The anatomy of a DQG certificate for singlet H₂NP, (10e, 9o)

The model geometry, chosen for the singlet, is planar C2v, with these bond lengths in Å: P–N 1.64; each N–H 1.02. Angle: H1–N–H2 112°. H is the Coulomb Hamiltonian of 10 electrons in the 9 natural orbitals of a ¹A₁ CASSCF/cc-pVDZ solution, with 7 inner orbitals (5 a₁, 1 b₁, 1 b₂) kept full. This finite model is defined by its integrals in double precision, and its lower bounds say nothing about the continuum.

Orbitals (C2v labels; main atomic weights):
1 (b₂): P 3p
2 (a₁): σ(P–N, N–H); N 2s 63%, H 1s 23%
3 (b₂): σ(N–H); N 2p 61%, H 1s 38%
4 (a₁): σ(P–N); N 2p 63%, P 3p 22%
5 (b₁): π(P–N); N 2p 79%, P 3p 20%
6 (b₁): π*(P–N); P 3p 51%, N 2p 18%, non-valence 31%
7 (a₁): σ*(P–N); P 3p 34%, N 2p 30%, non-valence 11%
8 (b₂): σ*(N–H); H 1s 56%, N 2p 33%
9 (a₁): σ*(P–N, N–H); H 1s 41%, N 2s 32%

The determinant Φ with occupations |222220000⟩ lies at −396.2956 hartree. E is H's lowest singlet eigenvalue, in millihartree (mEh) from there, and −E will be called the correlation energy. Which spin and symmetry blocks of the D, Q and G conditions carry the lower bound, and which squares hold its slack?

Energy bounds are rounded outwards (lower ones down, upper ones up). The gaps and percentages that follow come from the printed numbers, except the channels' shares in Φ and Ψ, which are rounded to add up to 100%.

⟨H⟩ is linear in the one- and two-electron density matrices (the moments), so its minimum under conditions that every state obeys is a lower bound, here certified in interval arithmetic. The minimizing moments are called the optimum. With annihilators a, occupations n = a†a and their total N, ⟨B†B⟩ ≥ 0 for any linear combination B of monomials aa (D), a†a† (Q) or a†a (G). For aaa (T1) or a†aa (T2), the three-electron terms cancel in ⟨B†B + BB†⟩ ≥ 0. T2′ is ⟨B†B + CC†⟩ ≥ 0, where C is of type a†aa and B adds single annihilators to it. The moments are spin-invariant, and obey the sum rules ⟨X(N − 10)⟩ = ⟨XS_z⟩ = 0 for X = 1 or a†a. So the 10 electrons form 15 singlet and 30 triplet pairs, and the 8 holes 10 and 18. The singlet operators are P(p,q) = (a_p↑a_q↓ + a_q↑a_p↓)/√2, P(p,p) = a_p↑a_p↓ and C(p,q) = (a†_p↑a_q↑ + a†_p↓a_q↓)/√2, and the triplets are represented by R(p,q) = a_p↑a_q↑ and M(p,q) = a†_p↑a_q↓. Each condition thus splits into a singlet and a triplet channel, which are matrices with a row for each operator.

Full CI (1,408 ¹A₁ functions) gives a state Ψ with the leading weights |222220000⟩ 0.949, |222202000⟩ 0.0092, |222111100⟩ 0.0074, |212211001⟩ 0.0046, |211220011⟩ 0.0044, |220220020⟩ 0.0039 and occupations 1.999, 1.983, 1.975, 1.975, 1.962, 0.037, 0.024, 0.023, 0.021. Ψ proves E ≤ −119.104 and is numerically exact, so a lower bound's gap to that is its own slack. DQG gives E ≥ −133.26 in 0.3 s, a gap of 14.156 mEh, or 12% of the correlation energy.

The multipliers found write H − L = Σ w B†B, with L the bound and w ≥ 0 in mEh, up to the sum rules and the spin average. So in Φ the squares add up to −L = 133.26 mEh. These are the largest, with the leading terms of each normalized B (all such details are uncertified).
block | terms of B that annihilate Φ | its other terms | w | ⟨B†B⟩ in Φ | product
G singlet A₁ | 0.51 C(2,9) + 0.50 C(4,7) + 0.46 C(3,8) + … | 0.19 C(1,1) − 0.14 C(6,5) + 0.12 C(7,4) + 0.11 C(8,3) − 0.09 C(2,2) + … | 1661 | 0.053 | 88.0
G triplet A₁ | 0.55 M(2,9) + 0.52 M(4,7) + 0.49 M(3,8) + … | 0.08 M(6,5) − 0.07 M(8,3) − 0.06 M(7,4) − 0.04 M(9,2) + 0.01 M(9,4) + … | 726 | 0.017 | 12.3
Q singlet A₁ | 0.54 P†(2,2) + 0.47 P†(4,4) + 0.39 P†(3,3) + … | 0.06 P†(6,6) + 0.06 P†(8,8) + 0.06 P†(7,7) + 0.05 P†(9,9) + … | 359 | 0.014 | 5.03
D singlet A₁ | 0.58 P(7,7) + 0.54 P(8,8) + 0.48 P(6,6) + … | 0.07 P(2,2) + 0.07 P(5,5) + 0.05 P(3,3) + 0.05 P(4,4) + 0.02 P(1,1) | 266 | 0.015 | 3.99
That is 82% of the sum.

In Ψ they add up to the gap, and the bound would be exact if every B annihilated Ψ. These are the largest there.
block | terms of B that annihilate Φ | its other terms | w | ⟨B†B⟩ in Ψ | product
G singlet B₁ | 0.67 C(2,6) − 0.56 C(5,9) + 0.27 C(2,5) + … | −0.05 C(9,5) + 0.04 C(6,2) − 0.01 C(6,4) | 543 | 0.0021 | 1.14
G singlet A₁ | 0.41 C(3,8) − 0.40 C(4,9) − 0.37 C(2,4) + … | 0.23 C(3,3) − 0.16 C(1,1) + 0.08 C(2,2) − 0.07 C(5,5) − 0.07 C(4,4) + … | 935 | 0.00083 | 0.776
G singlet A₁ | 0.61 C(2,7) + 0.45 C(4,9) − 0.43 C(2,4) + … | 0.10 C(3,3) − 0.07 C(1,1) + 0.06 C(2,2) − 0.05 C(5,5) − 0.04 C(4,4) + … | 606 | 0.0011 | 0.667
G singlet A₁ | 0.51 C(2,9) + 0.50 C(4,7) + 0.46 C(3,8) + … | 0.19 C(1,1) − 0.14 C(6,5) + 0.12 C(7,4) + 0.11 C(8,3) − 0.09 C(2,2) + … | 1661 | 0.00041 | 0.681
That is 23% of the sum.

Each channel's share of those two sums, over all its squares before rounding, and the bound without it:
channel | rows | in Φ | in Ψ | E ≥ without it | factor on the gap
D singlet | 45 | 4% | 4% | −136.20 | ×1.21
D triplet | 36 | < 1% | < 1% | −133.26 | ×1.00
Q singlet | 45 | 6% | 8% | −138.14 | ×1.34
Q triplet | 36 | < 1% | 12% | −134.34 | ×1.08
G singlet | 81 | 75% | 59% | −838 | ×50.8
G triplet | 81 | 15% | 17% | −143.9 | ×1.75

Without the G singlet, the optimum violates G, for example on orbitals 4 [σ(P–N)], 5 [π(P–N)], 6 [π*(P–N)] and 7 [σ*(P–N)]. Take B₁ = a†₆↓a₅↓, B₂ = a†₇↑a₄↑ and B₃ = a†₅↑a₆↑.
rounded mean of | Ψ | optimum
B₁†B₁ = n₅↓(1−n₆↓) = n₅↓ − n₅↓n₆↓ | 0.980 | 0.907
B₂†B₂ = n₄↑(1−n₇↑) = n₄↑ − n₄↑n₇↑ | 0.986 | 0.907
B₃†B₃ = (1−n₅↑)n₆↑ = n₆↑ − n₅↑n₆↑ | 0.017 | 0.092
B₁†B₂ = a†₅↓a₆↓a†₇↑a₄↑ = −a†₅↓a†₇↑a₆↓a₄↑ | −0.008 | 0.000
B₁†B₃ = a†₅↓a₆↓a†₅↑a₆↑ = a†₅↑a†₅↓a₆↓a₆↑ | −0.097 | −0.289
B₂†B₃ = a†₄↑a₇↑a†₅↑a₆↑ = −a†₄↑a†₅↑a₇↑a₆↑ | 0.034 | 0.289
For B = B₁ − B₂ + 3B₃, the last column gives ⟨B†B⟩ = 0.907 + 0.907 + 9×0.092 − 2×0.000 − 6×0.289 − 6×0.289 = −0.826, against 1.349 in Ψ.

Without the G triplet, the optimum violates G, for example on orbitals 2 [σ(P–N, N–H)], 5 [π(P–N)], 6 [π*(P–N)] and 9 [σ*(P–N, N–H)]. Take B₁ = a†₆↑a₅↓, B₂ = a†₅↑a₆↓ and B₃ = a†₂↑a₉↓.
rounded mean of | Ψ | optimum
B₁†B₁ = n₅↓(1−n₆↑) = n₅↓ − n₅↓n₆↑ | 0.9733 | 0.9702
B₂†B₂ = (1−n₅↑)n₆↓ = n₆↓ − n₅↑n₆↓ | 0.0109 | 0.0157
B₃†B₃ = (1−n₂↑)n₉↓ = n₉↓ − n₂↑n₉↓ | 0.0028 | 0.0073
B₁†B₂ = a†₅↓a₆↑a†₅↑a₆↓ = −a†₅↑a†₅↓a₆↓a₆↑ | 0.0975 | 0.1218
B₁†B₃ = a†₅↓a₆↑a†₂↑a₉↓ = −a†₂↑a†₅↓a₉↓a₆↑ | −0.0238 | −0.0547
B₂†B₃ = a†₆↓a₅↑a†₂↑a₉↓ = −a†₂↑a†₆↓a₉↓a₅↑ | −0.0037 | −0.0023
For B = B₁ − 6B₂ + 4B₃, the last column gives ⟨B†B⟩ = 0.9702 + 36×0.0157 + 16×0.0073 − 12×0.1218 − 8×0.0547 + 48×0.0023 = −0.1366, against 0.2277 in Ψ.

Without the Q singlet, the optimum violates Q, for example on orbitals 3 [σ(N–H)], 5 [π(P–N)] and 6 [π*(P–N)]. Take B₁ = a†₆↑a†₆↓, B₂ = a†₅↑a†₅↓ and B₃ = a†₃↑a†₃↓.
rounded mean of | Ψ | optimum
B₁†B₁ = (1−n₆↑)(1−n₆↓) = 1 − n₆↑ − n₆↓ + n₆↑n₆↓ | 0.973 | 0.972
B₂†B₂ = (1−n₅↑)(1−n₅↓) = 1 − n₅↑ − n₅↓ + n₅↑n₅↓ | 0.011 | 0.012
B₃†B₃ = (1−n₃↑)(1−n₃↓) = 1 − n₃↑ − n₃↓ + n₃↑n₃↓ | 0.006 | 0.006
B₁†B₂ = a₆↓a₆↑a†₅↑a†₅↓ = a†₅↑a†₅↓a₆↓a₆↑ | −0.097 | −0.110
B₁†B₃ = a₆↓a₆↑a†₃↑a†₃↓ = a†₃↑a†₃↓a₆↓a₆↑ | −0.003 | −0.015
B₂†B₃ = a₅↓a₅↑a†₃↑a†₃↓ = a†₃↑a†₃↓a₅↓a₅↑ | 0.001 | −0.011
For B = B₁ + 5B₂ + 4B₃, the last column gives ⟨B†B⟩ = 0.972 + 25×0.012 + 16×0.006 − 10×0.110 − 8×0.015 − 40×0.011 = −0.292, against 0.390 in Ψ.

Without the D singlet, the optimum violates D, for example on orbitals 5 [π(P–N)], 6 [π*(P–N)] and 8 [σ*(N–H)]. Take B₁ = a₅↓a₅↑, B₂ = a₆↓a₆↑ and B₃ = a₈↓a₈↑.
rounded mean of | Ψ | optimum
B₁†B₁ = n₅↑n₅↓ | 0.973 | 0.973
B₂†B₂ = n₆↑n₆↓ | 0.010 | 0.013
B₃†B₃ = n₈↑n₈↓ | 0.005 | 0.006
B₁†B₂ = a†₅↑a†₅↓a₆↓a₆↑ | −0.097 | −0.111
B₁†B₃ = a†₅↑a†₅↓a₈↓a₈↑ | −0.005 | −0.014
B₂†B₃ = a†₆↑a†₆↓a₈↓a₈↑ | 0.001 | −0.009
For B = B₁ + 6B₂ + 5B₃, the last column gives ⟨B†B⟩ = 0.973 + 36×0.013 + 25×0.006 − 12×0.111 − 10×0.014 − 60×0.009 = −0.421, against 0.304 in Ψ.

Without the Q triplet, the optimum violates Q, for example on orbitals 2 [σ(P–N, N–H)], 4 [σ(P–N)], 7 [σ*(P–N)] and 9 [σ*(P–N, N–H)]. Take B₁ = a†₄↑a†₉↑ and B₂ = a†₂↑a†₇↑.
rounded mean of | Ψ | optimum
B₁†B₁ = (1−n₄↑)(1−n₉↑) = 1 − n₄↑ − n₉↑ + n₄↑n₉↑ | 0.0106 | 0.0072
B₂†B₂ = (1−n₂↑)(1−n₇↑) = 1 − n₂↑ − n₇↑ + n₂↑n₇↑ | 0.0076 | 0.0056
B₁†B₂ = a₉↑a₄↑a†₂↑a†₇↑ = a†₂↑a†₇↑a₉↑a₄↑ | −0.0072 | −0.0070
In the last column the cross term's size exceeds the Cauchy–Schwarz limit √(0.0072×0.0056) = 0.0063. For B = B₁ + B₂, ⟨B†B⟩ = 0.0072 + 0.0056 − 2×0.0070 = −0.0012, against 0.0038 in Ψ.

Dropping a single symmetry block of G gives these lower bounds, and factors on the gap.
symmetry | rows | singlet | triplet
A₁ | 29 | −838 (×50.8) | −143.1 (×1.70)
A₂ | 12 | −134.85 (×1.11) | −133.26 (×1.00)
B₁ | 16 | −141.9 (×1.61) | −133.53 (×1.02)
B₂ | 24 | −144.7 (×1.81) | −134.16 (×1.06)

Adding three-index channels to DQG, one at a time:
added | rows | E ≥ | gap closed | seconds
T1 doublet | 240 | −124.02 | 65% | 0.5
T1 quartet | 84 | −130.80 | 17% | 0.3
T2′ doublet | 738 | −119.563 | 97% | 3.3
T2′ quartet | 324 | −124.38 | 63% | 0.7
all four | 1386 | −119.563 | 97% | 4.4